Exactly solvable pieces for the mixed-spin (1/2, 1) Heisenberg model on a bond-depleted simple cubic lattice, J = (1, 1, 1, 1)

Spins 1/2 (A sites) and 1 (B sites) sit on an infinite simple cubic lattice with 1/3 of its bonds removed. Its 3D cell has six sites (A1 to A4, B1, B2), and A4(0,−1,0) is A4 shifted by (0,−1,0) cells. Each cell's twelve bonds form four symmetry classes:
class 1, J₁ = 1: A1–A2, A3–A4(0,−1,0) (making dimers)
class 2, J₂ = 1: A1–B2(0,0,−1), A2–B1(0,1,0), A3–B2, A4–B1 (making three-site paths)
class 3, J₃ = 1: A1–A2(1,0,0), A3–A4(1,−1,0) (making dimers)
class 4, J₄ = 1: A1–B1, A2–B2(0,1,−1), A3–B1, A4–B2 (making three-site paths)
H = Σ J Sᵢ·Sⱼ counts each bond once, with ħ = 1. Bound the ground-state energy per site, e.

Decimal bounds are rounded outwards (lower ones down, upper ones up). Gaps and percentages come from the printed numbers.

Let cₖ be the mean of ⟨S·S⟩ over class k. The classes have 1/3, 2/3, 1/3 and 2/3 bonds per site, so e = (1/3)c₁ + (2/3)c₂ + (1/3)c₃ + (2/3)c₄. An operator inequality on a small piece, averaged over its symmetry copies, constrains c₁, c₂, c₃ and c₄ in any state. Minimizing e under such constraints gives a lower bound. A piece's sites are numbered as listed, and a sum of spins shares its letter with its quantum number.

Single bonds allow −3/4 ≤ c₁, c₃ ≤ 1/4 for spins 1/2 and 1/2 and −1 ≤ c₂, c₄ ≤ 1/2 for spins 1/2 and 1, so e ≥ −11/6, with the optimum c = (−3/4, −1, −3/4, −1).

Stars.
(a) On the three-arm star {A1, A2, B1, B2(0,0,−1)}, K = S₂+S₃+S₄ and T = S₁+K give S₁·K = (1/2)T(T+1) − (1/2)K(K+1) − 3/8, with minimum −7/4 at (K, T) = (5/2, 2) (next −5/4 at (3/2, 1), then −3/4 at (1/2, 0)). Its bonds 1–2 (class 1), 1–4 (class 2) and 1–3 (class 4) give c₁ + c₂ + c₄ ≥ −7/4, which the last optimum's −11/4 violates.
(b) The three-arm star {A1, A2(1,0,0), B1, B2(0,0,−1)} has the levels of (a). Its bonds 1–4 (class 2), 1–2 (class 3) and 1–3 (class 4) give c₂ + c₃ + c₄ ≥ −7/4, which the last optimum's −11/4 violates.
By (a) and (b), e = (1/3)(c₁ + c₂ + c₄) + (1/3)(c₂ + c₃ + c₄) ≥ −7/12 − 7/12 = −7/6, now at c = (−1/4, −1, −1/4, −1/2).

Complete multipartite pieces.
(c) On the square {A1, A2(0,−1,0), B1, B2(0,0,−1)} (opposite corners first), K = S₁+S₂, L = S₃+S₄ and T = K+L give K·L = (1/2)T(T+1) − (1/2)L(L+1) − (1/2)K(K+1), with minimum −3 at (K, L, T) = (1, 2, 1) (next −2 at (1, 1, 0)). Its bonds 1–4, 2–3 (class 2) and 1–3, 2–4 (class 4) give 2c₂ + 2c₄ ≥ −3, which the last optimum's −3 just meets.
They gain nothing, as c = (−1/4, −1, −1/4, −1/2) still satisfies the one inequality kept for these pieces.

Trial states give upper bounds.
Put A2, B1 and B2 down and A1, A3 and A4 up, reversing with each step along the second axis. Then 2 of 2, 4 of 4, 2 of 2 and 4 of 4 bonds are antiparallel, so c = (−1/4, −1/2, −1/4, −1/2) and e ≤ −5/6 < −0.8333.
On each antiparallel bond, with i up and j down, now apply exp(−2iθ SˣᵢSʸⱼ), and write s = sin θ, u = cos θ. These gates commute, and a partner of spin S shortens a site's mean spin by u^(2S). Summing 2S over a site's partners gives m = 6 (A1, A2, A3, A4) and 4 (B1, B2). With g = uᵐ⁻¹, a gated bond's ⟨S·S⟩ is multiplied by gᵢgⱼ + s(gᵢ + gⱼ):
  c₁ = −(1/4)u¹⁰ − (1/2)su⁵
  c₂ = −(1/2)u⁸ − (1/2)su³ − (1/2)su⁵
  c₃ = −(1/4)u¹⁰ − (1/2)su⁵
  c₄ = −(1/2)u⁸ − (1/2)su³ − (1/2)su⁵
At s = 0.2, c ≈ (−0.29414, −0.60903, −0.29414, −0.60903) and e ≤ −1.0081.

Each row keeps the pieces above it, except in the last column. Gaps run from the exact fractions above to the −1.0081 of the gated state, relative to its magnitude.
pieces added | inequalities kept for these pieces (the strongest for each left side) | e ≥ | gap | e ≥ from these and single bonds
single bonds | 8 | −1.8334 | 82% | −1.8334
stars | 15 | −1.1667 | 16% | −1.1667
complete multipartite pieces | 1 | −1.1667 | 16% | −1.5000
The last column also rests on:
  for complete multipartite pieces, e = (1/3)c₁ + (1/3)c₃ + (1/3)(2c₂ + 2c₄) ≥ −1/4 − 1/4 − 1 = −3/2
Of the inequalities kept in all rows together, 13 aren't printed above, as no bound in the table needs them.

So −1.1667 ≤ e ≤ −1.0081. The gated state leaves slack 0.2378 in (a) and 0.2378 in (b). Multiplied by 1/3 and 1/3, that is 50% and 50% of the gap of 0.1586. With e ≤ −1.0081, the inequalities above force c₁ ≤ 0.226; c₂ ≤ 0.238; c₃ ≤ 0.226; c₄ ≤ 0.238.